Two-dimensional CO¹³⁺ at a bond length of 0.5, odd in x: a short moment bootstrap, with its complete proof

An electron moves in the xz plane around two fixed nuclei on the z axis: A, of charge 8, at z = −0.25, and B, of charge 6, at z = 0.25. Its distances are a from A and b from B. E is the lowest level that is odd in x. In atomic units, without the constant Coulomb energy between A and B,
  H = −∇²/2 + V, with V = −8/a − 6/b.
A large variational calculation gives E ≈ −26.4511 (computed), and the continuum for this symmetry starts at 0. The task is to bound E from below without a basis set, by a proof that can be checked by hand.

Use the elliptic coordinates λ = 2(a + b) and μ = 2(a − b), and let p = λ² − μ², so that λ ≥ 1, −1 ≤ μ ≤ 1 and V = 8μ/p − 56λ/p. The lowest state is unique and has no nodes beyond those that its symmetry forces, so it is χ times a function of λ and μ, where χ = x. As ∇²χ = 0, ∇²(χf) = χΔf, where Δf = ∇²f + 2∇χ·∇f/χ. Then
  |∇λ|² = 16(λ² − 1)/p, |∇μ|² = 16(1 − μ²)/p, ∇λ·∇μ = 0, Δλ = 48λ/p, Δμ = −48μ/p.

Let ψ be the lowest state, ⟨X⟩ the mean of X with weight |ψ|², and g = ∇ ln(ψ/χ). For any function f, ⟨f(H − E)⟩ = 0, which after integrating by parts reads
  ⟨f|g|²/2 + f(V − E) − Δf/4⟩ = 0.
For any vector field Y, integrating by parts gives
  ⟨Y·g + div Y/2⟩ = 0,
where div includes the weight |χ|², so that div(h∇v) = ∇h·∇v + hΔv. Here Y and ∇f must stay bounded near the charges, have no jumps, and grow at most like a power, so that no boundary term is left. The bootstrap keeps a few of these identities, forgets that they come from a wave function, and allows any probability distribution of the configuration and of g that satisfies them. The bound is the lowest energy of any allowed distribution. An identity that this distribution already satisfies can't improve it alone. One that it violates may not either, if other distributions tie with it. To prove a bound, add the identities with multipliers, so that f and Y become sums. Completing the square in g gives
  ⟨f(V − E) − Δf/4 + div Y/2 − |Y|²/(2f)⟩ ≤ 0, provided that f ≥ 0.
So if the function in these brackets is nowhere negative with E₀ in place of E, then (E − E₀)⟨f⟩ ≥ 0, and E ≥ E₀. “Proved” means that this was verified rigorously for all configurations by Bernstein subdivision. Proved bounds are rounded outwards. Limits are for ε → 0⁺, and a vanishing probability can still add to a mean that is large there. The distributions are rounded, so they meet even the kept identities only to within about 3% of their terms.

Each round scans a list of 18 simple identities for single additions, taking each f with its matching Y. It also looks for groups, by adding all the identities up to some degree and, if they gain, dropping the least useful in turn. It sets aside additions that gain too little, are numerically doubtful, or would bring more than 6 new identities or 10 in all. Of the rest it keeps the one with the largest estimate of ln(old gap/new gap)/(n + 1), even if another has a better bound. Here n is the number of identities added, and the gap is to the computed E. Any other additions shown are picked afterwards, and only if their bounds are worse and don't nearly tie. The tests on the distributions also come afterwards, and play no part in the choice.

Start with (1) and (2):
  (1) f = 1: ⟨|g|²⟩/2 + 8⟨μ/p⟩ − 56⟨λ/p⟩ − E = 0.
  (2) Y = ∇λ: ⟨∇λ·g⟩ + 24⟨λ/p⟩ = 0.
With f = 1 and Y = 2.67∇λ, E ≥ −58 is proved.
The allowed distribution with the lowest energy is about this one (computed), which no wave function has:
  probability 1 at λ = 1/ε + 1, μ = 0 (far away, in the midplane), with g = −2.67∇λ
  probability 3.6ε at λ = 1, μ = ε − 1 (at A), with g = −2.67∇λ

Round 1. Some of the candidate identities, tested on this distribution with E = −58:
  (3) Y = λ∇μ: ⟨λ∇μ·g⟩ − 24⟨λμ/p⟩ = 0.
    Here the left side is 0 + 43.2 ≈ 43.2.
  (4) Y = μ∇λ: ⟨μ∇λ·g⟩ + 24⟨λμ/p⟩ = 0.
    Here the left side is 0 − 43.2 ≈ −43.2.
  (5) Y = μ∇μ: ⟨μ∇μ·g⟩ + 8⟨1/p⟩ − 32⟨μ²/p⟩ = 0.
    Here the left side is 0 + 14.4 − 57.6 ≈ −43.2.
Adding identities to those kept so far would give (computed):
  (3): E ≥ −46
  (4): no gain (meaning under about 1% of what is left to gain)
  (5): E ≥ −29
Keep (5). With f = 1 and Y = 1.75∇λ − 1.2μ∇μ, E ≥ −29.1 is proved.
The allowed distribution with the lowest energy is about this one (computed), which no wave function has:
  probability 1 at λ = 1.52, μ = −0.63 (0.22 from A), with g = −1.75∇λ − 0.756∇μ

Round 2. Some of the candidate identities, tested on this distribution with E = −29.1:
  (6) Y = ∇μ: ⟨∇μ·g⟩ − 24⟨μ/p⟩ = 0.
    Here the left side is −3.81 + 7.90 ≈ 4.09.
  (7) f = λ: ⟨λ|g|²⟩/2 − 12⟨λ/p⟩ − 56⟨λ²/p⟩ + 8⟨λμ/p⟩ − E⟨λ⟩ = 0.
    Here the left side is 27.7 − 9.5 − 67.6 − 4.0 + 44.2 ≈ −9.2.
  (8) Y = λ∇λ: ⟨λ∇λ·g⟩ + 32⟨λ²/p⟩ − 8⟨1/p⟩ = 0.
    Here the left side is −29.1 + 38.6 − 4.2 ≈ 5.3.
  (3) as above.
    Here the left side is −5.8 + 12.0 ≈ 6.2.
Adding identities to those kept so far would give (computed):
  (6): E ≥ −27.46
  (7) and (8): E ≥ −28.90
  (3): E ≥ −27.60
Keep (6). With f = 1 and Y = 1.67∇λ + (0.43 − 0.83μ)∇μ, E ≥ −27.47 is proved.
The allowed distribution with the lowest energy is about this one (computed), which no wave function has:
  probability 0.909 at λ = 1.55, μ = −0.56 (0.25 from A), with g = −1.67∇λ − 0.895∇μ
  probability 0.091 at λ = 1.55, μ = 1 (on the axis, 0.14 from B), with g = −1.67∇λ + 0.4∇μ

Round 3. Some of the candidate identities, tested on this distribution with E = −27.47:
  (9) Y = μ²∇μ: ⟨μ²∇μ·g⟩ + 16⟨μ/p⟩ − 40⟨μ³/p⟩ = 0.
    Here the left side is −1.34 − 2.86 + 0.46 ≈ −3.74.
  (10) f = μ: ⟨μ|g|²⟩/2 + 12⟨μ/p⟩ − 56⟨λμ/p⟩ + 8⟨μ²/p⟩ − E⟨μ⟩ = 0.
    Here the left side is −6.7 − 2.1 + 15.5 + 1.6 − 11.5 ≈ −3.2.
  (4) as above.
    Here the left side is 6.70 − 6.65 ≈ 0.05.
  (7) as above.
    Here the left side is 27.2 − 9.3 − 67.3 − 2.2 + 42.6 ≈ −9.0.
  (8) as above.
    Here the left side is −29.0 + 38.4 − 4.0 ≈ 5.4.
Adding identities to those kept so far would give (computed):
  (9): E ≥ −26.97
  (4) and (10): E ≥ −27.09
  (7) and (8): E ≥ −27.34
Keep (9). The optimum is near f = 1 and Y = 1.65∇λ + (0.45 − 0.866μ − 0.222μ²)∇μ.
The search goes on, and adds identities in two more rounds. A short proof is then sought for each round in turn, from the last back, and this is the latest round that gives one. The best bound proved along the way, by Bernstein subdivision, is E ≥ −26.591, with f = 1 − 0.05λ + 0.015λ² and Y = (1.4485 + 0.08λ)∇λ + (0.43 + 0.003λ − 0.81μ − 0.2μ²)∇μ.

No short proof is found for E₀ = −27, so settle for E₀ = −27.1. Try larger and larger scales for the multipliers, rounding them to whole numbers one at a time and optimizing the rest again. The shortest proof found has f = 9 and Y = 15∇λ + (4 − 8μ − 2μ²)∇μ. Then
  Δf = 0
  div Y = −16(8 − 45λ + 16μ − 32μ² − 10μ³)/p
  |Y|² = 3600(λ² − 1)/p + 16(1 − μ²)(4 − 8μ − 2μ²)²/p
  U = f(V − E₀) − Δf/4 + div Y/2 = 0.1(2439p − 80(8 + 18λ + 7μ − 32μ² − 10μ³))/p
No term of f is negative, so it remains to show that 2fU ≥ |Y|². Multiply by D = 5(λ² − μ²), which is positive:
  2DU = −640 − 1440λ − 560μ + 2439λ² + 121μ² + 800μ³
  D|Y|² = −16720 − 5120μ + 18000λ² + 2560μ² + 7680μ³ − 3520μ⁴ − 2560μ⁵ − 320μ⁶
  N = D(2fU − |Y|²) = 10960 − 12960λ + 80μ + 3951λ² − 1471μ² − 480μ³ + 3520μ⁴ + 2560μ⁵ + 320μ⁶
N/(Df²) is lowest near λ = 1.7, μ = −0.53, so try simple squares, including some that are small there, along with factors that can't be negative in any configuration, and choose among them by linear programming:
  N = 423(5 − 3λ)² + 80(1 − 3μ²)² + 80(1 + μ)(1 − 3μ²)² + 73(1 − 3μ²)²(1 − μ²) + 135(λ − 1)² + 920μ⁴(1 + μ)² + 17 + 9λ² + 65μ⁴ + 57μ⁶
In the final forms, every term is a product of squares and of factors that are nonnegative in the allowed ranges, so N ≥ 0 everywhere, and E ≥ −27.1.